Building Bazley's bound for ¹Σ⁺, ³Σ⁺ and ³Π in Li₂He⁶⁺ (line, R = 1.5 bohr)

Two electrons move in the continuum around fixed nuclei: Li(1), Li(2) and He lie on a line in that order, with spacing R, where R = 1.5. In atomic units Ĥ = h₁ + h₂ + 1/r₁₂, with h = −∇²/2 − 3/r_Li(1) − 3/r_Li(2) − 2/r_He. Energies omit the nuclear repulsion, 6/1.5 + 9/1.5 + 6/3 = 12. The point group is C∞v, of whose rotations about the z axis only multiples of 45° are used to sort the states. In each of the sectors ¹Σ⁺ (totally symmetric), ³Σ⁺ and ³Π (transforming like x), the levels are E₀ ≤ E₁ ≤ …, with each multiplet counted once. Which configurations carry the lower bound on E₀?

Bounds are rounded outwards (lower ones down, upper ones up). Gaps and percentages come from the printed numbers.

The states of h below −2.02 are counted by the eigenvalues above 1 of its Birman–Schwinger kernel. Expanding that in 1518 Sturmians, with a bound on the rest, shows that eigenvalue number 18 is at most 0.98, so there are only 17: 7×σ + 4×π + δ. Gaussian orbitals |i⟩ approximate those, and 5×σ + 3×π + δ more, marked °, allow for correlation. Bounds on their residuals prove h ≥ Σ eᵢ|i⟩⟨i| − 2.02(1 − P), where P projects on all 30. These are the main ones used below, with their radius about the centre of charge, their mean inverse distance from each kind of centre (which shows where they sit) and their e:

orbital | √⟨r²⟩ | ⟨1/r_Li(1)⟩ | ⟨1/r_Li(2)⟩ | ⟨1/r_He⟩ | e
1σ | 0.719 | 0.94 | 2.69 | 0.62 | −7.927
2σ | 1.32 | 2.73 | 1.05 | 0.40 | −7.074
3σ | 1.67 | 0.41 | 0.84 | 1.99 | −4.985
1π | 1.36 | 0.69 | 0.93 | 0.52 | −3.948
4σ | 1.5 | 0.99 | 1.06 | 0.50 | −3.513
5σ | 1.9 | 0.64 | 0.75 | 0.72 | −3.144
2π | 1.8 | 0.71 | 0.65 | 0.55 | −3.068
6σ | 2.3 | 0.78 | 0.58 | 0.51 | −2.725
3π | 2.4 | 0.47 | 0.60 | 0.54 | −2.346
4π | 2.6 | 0.48 | 0.47 | 0.44 | −2.079
8σ° | 1.7 | 1.04 | 1.90 | 0.52 | −1.767
9σ° | 2.0 | 0.86 | 0.87 | 0.71 | −1.523
10σ° | 1.8 | 0.84 | 1.19 | 1.17 | −1.215
6π° | 1.9 | 0.62 | 1.23 | 0.58 | −0.982
7π° | 2.1 | 1.08 | 0.73 | 0.49 | −0.718

Without repulsion a configuration has its bare energy, the sum of its e. A state with an electron outside P is only known to lie above −7.927 − 2.02 = −9.947, a ceiling on every bound from these orbitals. Bazley's projection restores part of the repulsion: by Cauchy–Schwarz, 1/r₁₂ is at least the operator that is (Q r₁₂ Q)⁻¹ on a set Q of configurations and 0 elsewhere, so that replacement lowers every level. A bound is set either by an eigenvalue of the matrix inside Q or by something left outside. Q starts from the lowest configuration. Each later step adds the lowest one outside if that holds the bound down, and otherwise the one that gains most at that step. The first few give a certificate: with their bare energies D on a diagonal and a rounded matrix M ≥ Q r₁₂ Q, completing squares in D + M⁻¹ − x leaves as many negative ones as there are eigenvalues below x. That is done with the exact M⁻¹ and shown rounded, without terms under 0.0005, and rounding M and x can leave it a little below the table's row for the same configurations. The conclusions use each table's last row, and not these short certificates.

¹Σ⁺ has 12·13/2 (σ⊗σ) + 7·8/2 (π⊗π) + 2·3/2 (δ⊗δ) = 109 configurations. From above, 256 correlated Gaussians give −14.6096, which leaves 1.2444 to recover from bare (1σ)².

added to Q | its bare energy | bound set by | E₀ ≥ | recovered
(1σ)² | −7.927 − 7.927 = −15.854 | 1σ 2σ | −15.001 | 68.5%
1σ 2σ | −7.927 − 7.074 = −15.001 | Q's matrix | −14.766 | 87.4%
(2σ)² | −7.074 − 7.074 = −14.148 | Q's matrix | −14.744 | 89.2%
1σ 3σ | −7.927 − 4.985 = −12.912 | Q's matrix | −14.731 | 90.2%
1σ 5σ | −7.927 − 3.144 = −11.071 | Q's matrix | −14.718 | 91.3%
1σ 9σ° | −7.927 − 1.523 = −9.450 | Q's matrix | −14.709 | 92.0%
1σ 8σ° | −7.927 − 1.767 = −9.694 | Q's matrix | −14.703 | 92.5%
all 109 |  | Q's matrix | −14.658 | 96.1%

For the first three, with x = −14.746:

rows of M | rows of M⁻¹, to four decimals | diagonal of D + M⁻¹ − x
0.894  −0.282  0.208 | 1.2388  0.2455  −0.1838 | 0.1308
−0.282  1.178  −0.327 | 0.2455  0.9857  0.2811 | 0.7307
0.208  −0.327  0.965 | −0.1838  0.2811  1.1711 | 1.7691

The quadratic form is about 1.769(v₃ − 0.104v₁ + 0.159v₂)² + 0.686(v₂ + 0.400v₁)² + 0.0017v₁². Outside Q nothing is below 1σ 3σ at −12.912, so E₀ ≥ −14.746, against the table's −14.744.

³Σ⁺ has 12·11/2 (σ⊗σ) + 7·6/2 (π⊗π) + 2·1/2 (δ⊗δ) = 88 configurations. From above, 256 correlated Gaussians give −14.3165, which leaves 0.6845 to recover from bare 1σ 2σ.

added to Q | its bare energy | bound set by | E₀ ≥ | recovered
1σ 2σ | −7.927 − 7.074 = −15.001 | Q's matrix | −14.374 | 91.6%
2σ 3σ | −7.074 − 4.985 = −12.059 | Q's matrix | −14.367 | 92.6%
2σ 5σ | −7.074 − 3.144 = −10.218 | Q's matrix | −14.359 | 93.8%
2σ 4σ | −7.074 − 3.513 = −10.587 | Q's matrix | −14.353 | 94.7%
2σ 9σ° | −7.074 − 1.523 = −8.597 | Q's matrix | −14.348 | 95.4%
1σ 6σ | −7.927 − 2.725 = −10.652 | Q's matrix | −14.346 | 95.7%
1σ 10σ° | −7.927 − 1.215 = −9.142 | Q's matrix | −14.343 | 96.1%
all 88 |  | Q's matrix | −14.329 | 98.2%

For the first three, with x = −14.36:

rows of M | rows of M⁻¹, to four decimals | diagonal of D + M⁻¹ − x
1.593  −0.225  −0.188 | 0.6444  0.0623  0.0663 | 0.0034
−0.225  2.628  −0.284 | 0.0623  0.3922  0.0588 | 2.6932
−0.188  −0.284  2.094 | 0.0663  0.0588  0.4915 | 4.6335

The quadratic form is about 4.633(v₃ + 0.014v₁ + 0.013v₂)² + 2.692(v₂ + 0.023v₁)² + 0.0010v₁². Outside Q nothing is below 1σ 3σ at −12.912, so E₀ ≥ −14.36, against the table's −14.359.

³Π has 12·7 (σ⊗π) + 7·2 (π⊗δ) = 98 configurations. From above, 256 correlated Gaussians give −11.1204, which leaves 0.7546 to recover from bare 1σ 1π.

added to Q | its bare energy | bound set by | E₀ ≥ | recovered
1σ 1π | −7.927 − 3.948 = −11.875 | Q's matrix | −11.203 | 89.1%
1σ 3π | −7.927 − 2.346 = −10.273 | Q's matrix | −11.189 | 90.9%
1σ 6π° | −7.927 − 0.982 = −8.909 | Q's matrix | −11.181 | 92.0%
2σ 2π | −7.074 − 3.068 = −10.142 | Q's matrix | −11.176 | 92.6%
1π 5σ | −3.948 − 3.144 = −7.092 | Q's matrix | −11.172 | 93.2%
1σ 4π | −7.927 − 2.079 = −10.006 | Q's matrix | −11.168 | 93.7%
1σ 7π° | −7.927 − 0.718 = −8.645 | Q's matrix | −11.166 | 94.0%
all 98 |  | Q's matrix | −11.136 | 97.9%

For the first three, with x = −11.182:

rows of M | rows of M⁻¹, to four decimals | diagonal of D + M⁻¹ − x
1.489  −0.332  −0.123 | 0.7079  0.1270  0.0962 | 0.0149
−0.332  2.332  −0.636 | 0.1270  0.4990  0.1909 | 1.4080
−0.123  −0.636  1.744 | 0.0962  0.1909  0.6498 | 2.9228

The quadratic form is about 2.923(v₃ + 0.033v₁ + 0.065v₂)² + 1.395(v₂ + 0.087v₁)² + 0.0012v₁². Outside Q nothing is below 2σ 1π at −11.022, so E₀ ≥ −11.182, against the table's −11.181.

Taking out of the full Q every configuration with an orbital of one symmetry lowers the bounds by:

orbitals | ¹Σ⁺ | ³Σ⁺ | ³Π
σ | 1.196 (to bare (1σ)²) | 0.672 (to bare 1σ 2σ) | 0.739 (to bare 1σ 1π)
π | 0.017 | 0.002 | 0.739 (to bare 1σ 1π)
δ | 0.001 | under 0.001 | 0.006

The full bounds took 23 s. In the vector that attains each (uncertified), the slack comes from the projected repulsion and from replacing h by e. Those two parts reach from the unrounded bound up to that vector's own true energy, and so need not add up to the gap to the Gaussians' upper bound. That gap is also given relative to the ionization energy (the ion's ground energy, from a separate trial function, less this level's upper bound: −7.923 + 14.609 = 6.686 for ¹Σ⁺, −7.923 + 14.316 = 6.393 for ³Σ⁺, −7.923 + 11.120 = 3.197 for ³Π).

sector | leading weights | true − projected repulsion | ⟨h₁ + h₂⟩ − bare | gap
¹Σ⁺ | (1σ)² 0.768, 1σ 2σ 0.193, (2σ)² 0.033 | 1.0022 − 0.9528 = 0.0494 | 0.0086 | 0.0484 (0.72%)
³Σ⁺ | 1σ 2σ 0.997, 2σ 3σ 0.00076, 2σ 5σ 0.00032 | 0.6680 − 0.6637 = 0.0043 | 0.0081 | 0.0125 (0.20%)
³Π | 1σ 1π 0.979, 1σ 3π 0.0089, 2σ 1π 0.0037 | 0.7141 − 0.7041 = 0.0100 | 0.0069 | 0.0156 (0.49%)